Weighted clusters for the spin-1/2 Heisenberg model on the staggered dimer square lattice, J = (0.4, 0.2, 1)

Spins 1/2 sit on the infinite staggered dimer square lattice. Its 2D cell has two sites (A1, A2), and A2(−1,1) is A2 shifted by (−1,1) cells. Each cell's four bonds form three symmetry classes:
class 1, J₁ = 0.4: A1–A2 (making dimers)
class 2, J₂ = 0.2: A1–A2(−1,1) (making dimers)
class 3, J₃ = 1: A1–A2(−1,0), A1–A2(0,1) (making chains)
H = Σ J Sᵢ·Sⱼ counts each bond once, with ħ = 1. Bound the ground-state energy per site, e.

Bounds are rounded outwards (lower ones down, upper ones up). Unless stated otherwise, gaps and percentages come from the printed numbers.

Let c₁, c₂, c₃ be the means of ⟨S·S⟩ over each class. Then e = 0.2 c₁ + 0.1 c₂ + c₃. Adding angular momenta shows 2c₃ ≥ −1 on a two-arm star (A1, A2(−1,0), A2(0,1)), c₁ + 2c₃ ≥ −5/4 on a three-arm star (A1, A2, A2(−1,0), A2(0,1)) and c₂ + 2c₃ ≥ −5/4 on a three-arm star (A1, A2(−1,0), A2(0,1), A2(−1,1)). Multiplying by 0.2, 0.2 and 0.1 and summing gives e ≥ −0.5750.

Any state bounds e from above. These repeat a unit along the given cell vectors, perhaps with commuting or disjoint gates on top, so that interval arithmetic can evaluate them on the infinite lattice.
optimized unit | repeated by | e ≤
two unentangled spins | (1,0) (0,1) | −0.325 + 10⁻⁶
two spins with 4 commuting gates exp(−iθSᶻSᶻ), one a bond, in local axes | (1,0) (0,1) | −0.4542
one 16-site cluster | (3,−2) (1,2) | −0.4551
one 14-site cluster joined by one 4-site gate | (2,−1) (1,3) | −0.4636

For Anderson's cluster bound, spread one cell's total couplings, 0.4 for c₁, 0.2 for c₂ and 2 for c₃, over the matching terms in a cluster, to make an operator W. Averaged over its symmetry copies, ⟨W⟩ = 2e in the ground state, so e ≥ λ/2 for its lowest eigenvalue λ. The weights can be tuned, and other terms added with weights that cancel over equivalent places, since neither changes that average. These are six of 50 clusters tried with tuned weights, each the best trade-off of bound and simplicity in its size range, except IV, picked as a weaker contrast:
I, A1 with its four neighbours: A1, A2(−1,1), A2, A2(−1,0), A2(0,1)
II, A1 with its four neighbours and three further sites: A1, A2(−1,1), A2, A1(1,−1), A2(−1,0), A2(0,1), A1(1,1), A1(−1,−1)
III, A1 with its four neighbours and six further sites: A1, A2(−1,1), A2, A2(−1,0), A2(0,1), A1(−1,0), A1(0,1), A1(1,0), A1(0,−1), A1(1,1), A1(−1,−1)
IV, a class-1 bond with its six neighbours and four further sites: A1, A2, A1(1,−1), A2(−1,1), A1(1,0), A1(0,−1), A2(−1,0), A2(0,1), A1(−1,0), A1(0,1), A2(1,0), A2(0,−1)
V, A1 with its four neighbours and eight further sites: A1, A2(−1,1), A2, A2(−1,0), A2(0,1), A1(−1,0), A1(0,1), A1(1,0), A1(0,−1), A1(1,1), A1(−1,−1), A2(−2,0), A2(0,2)
VI, a class-2 bond with its six neighbours and eight further sites: A1, A2(−1,1), A2, A1(−1,1), A1(−1,0), A1(0,1), A2(−1,0), A2(0,1), A1(1,0), A1(0,−1), A2(−2,1), A2(−1,2), A1(1,1), A1(−1,−1), A2(−2,0), A2(0,2)

The table has certified lower bounds on e, with the number of free weights in brackets. The gap is from a row's best bound to the best trial state's energy, relative to that energy's magnitude, 0.4636.
cluster | sites | bonds by class | equal weights | tuned weights | added pair terms | added four-site terms | gap | seconds
I | 5 | 1+1+2 | −0.5433 | none free | −0.5420 (1) | none free | 17% | <0.1
II | 8 | 1+2+4 | −0.6013 | −0.5297 (2) | −0.5232 (5) | none free | 13% | 0.1
III | 11 | 3+3+8 | −0.5295 | −0.5090 (5) | −0.5002 (17) | −0.4993 (147) | 7.7% | 31
IV | 12 | 5+4+8 | −0.5691 | −0.5275 (3) | −0.5247 (7) | −0.5235 (33) | 13% | 3
V | 13 | 3+5+10 | −0.5301 | −0.5052 (7) | −0.4993 (27) | not run | 7.7% | 3
VI | 16 | 4+7+12 | −0.5283 | −0.5034 (5) | −0.4964 (17) | not run | 7.1% | 30
On VI, tuned weights close 38% of the gap from −0.5283 and added pair terms 11%. The 11 sites of III beat the 12 of IV by 0.0242.

Number the sites of V from 1 to 13. Each row's terms share its weight evenly.
for | terms | equal weight | mean in a ground state of that W | tuned weight
c₁ | 1–3 | 2/15 | −0.209 | 0.14
c₁ | 4–6, 5–7 | 4/15 | −0.217 | 0.26
c₂ | 1–2 | 0.04 | −0.282 | 0.13
c₂ | 4–9, 5–8 | 0.08 | −0.153 | 0.13
c₂ | 10–13, 11–12 | 0.08 | −0.308 | −0.06
c₃ | 1–4, 1–5 | 0.4 | −0.361 | 1.02
c₃ | 2–6, 2–7 | 0.4 | −0.379 | 0.3
c₃ | 3–8, 3–9 | 0.4 | −0.479 | 0.11
c₃ | 4–11, 5–10 | 0.4 | −0.547 | 0.45
c₃ | 6–12, 7–13 | 0.4 | −0.548 | 0.12
Equal weights let c₃ be −0.548 on 6–12 but −0.361 on the equivalent 1–4. Tuning gives these two terms the weights 0.060 and 0.51, and both means become −0.441 in a mixture of the tuned W's lowest states. For total Sᶻ = 1/2, 3/2, 5/2, 7/2, 9/2, W's lowest levels are −1.0104, −1.0054, −0.9750, −0.8664, −0.6355, and no other sector goes below the least of them. With these rounded weights, interval Cholesky factorization proves W ≥ −1.0105, so e ≥ −0.5053. The table's −0.5052 comes from a separate certificate, with the weights tuned to seven decimals.

That optimum still tells apart operators that the lattice makes equivalent. Added terms equalize the sets (a), (b) and (c) in turn, each the best of up to four tried, using eight of the 20 further free weights.
set | added terms | mean just before its turn | weight
(a) | S·S on 1–6, 1–7 | 0.160 | −0.036
(a) | S·S on 1–8, 1–9 | 0.165 | −0.168
(a) | S·S on 2–4, 2–5 | 0.171 | 0.05
(a) | S·S on 3–4, 3–5 | 0.174 | −0.092
(a) | S·S on 4–12, 5–13 | 0.171 | 0.065
(a) | S·S on 6–11, 7–10 | 0.182 | 0.063
(a) | S·S on 8–10, 9–11 | 0.210 | 0.118
(b) | S·S on 2–8, 2–9 | −0.217 | 0.023
(b) | S·S on 8–13, 9–12 | −0.331 | −0.023
(c) | S·S on 3–10, 3–11 | −0.190 | −0.07
(c) | S·S on 4–7, 5–6 | −0.163 | 0.07
The ten earlier weights are now 0.076, 0.324, 0.091, 0.127, −0.018, 1.078, 0.299, −0.021, 0.5, 0.144. With this rounding, W ≥ −1.0001, so e ≥ −0.5001, a gain of 0.0052. With unrounded weights, the three steps bring 77%, 14% and 9% of the gain. The table's −0.4993 comes from a separate certificate, with all 27 free weights tuned to seven decimals.

The best lower bound is the table's entry for VI with added pair terms, whose certificate isn't printed. So −0.4964 ≤ e ≤ −0.4636, which is 0.1386 to 0.1714 below the unentangled state's −0.325. Quantum Monte Carlo on 968 sites at temperature 1/40 gives an uncertified −0.4780 ± 0.0001, 56% of the way from the lower bound to the upper.
uncertified mean | optimum of cluster VI | best trial state | difference × coefficient in e
c₁ | −0.2065 | −0.1300 | 0.0153
c₂ | −0.1772 | −0.1257 | 0.0052
c₃ | −0.4374 | −0.4251 | 0.0123
The last column adds up to 0.0328, which is cluster VI's gap.

Retuning cluster V, without added terms, at other values of J₂ gives these bounds, beside its uncertified means:
J₂ | e ≥ | c₁ | c₂ | c₃
−0.4 | −0.4796 | −0.05 | 0.05 | −0.46
−0.2 | −0.4785 | −0.13 | −0.03 | −0.46
0 | −0.4879 | −0.19 | −0.14 | −0.45
0.4 | −0.5279 | −0.24 | −0.25 | −0.43
0.6 | −0.5555 | −0.26 | −0.30 | −0.41
1 | −0.6252 | −0.27 | −0.39 | −0.37
Used as a trial state at another J₂, the original ground state has energy e + (0.5 c₂)(J₂ − 0.2), which can't be below that row's bound. Since e ≤ −0.4636, J₂ = 1 gives c₂ ≥ (−0.6252 + 0.4636)/0.4 ≥ −0.404 and J₂ = −0.4 gives c₂ ≤ (−0.4796 + 0.4636)/(−0.3) ≤ 0.054.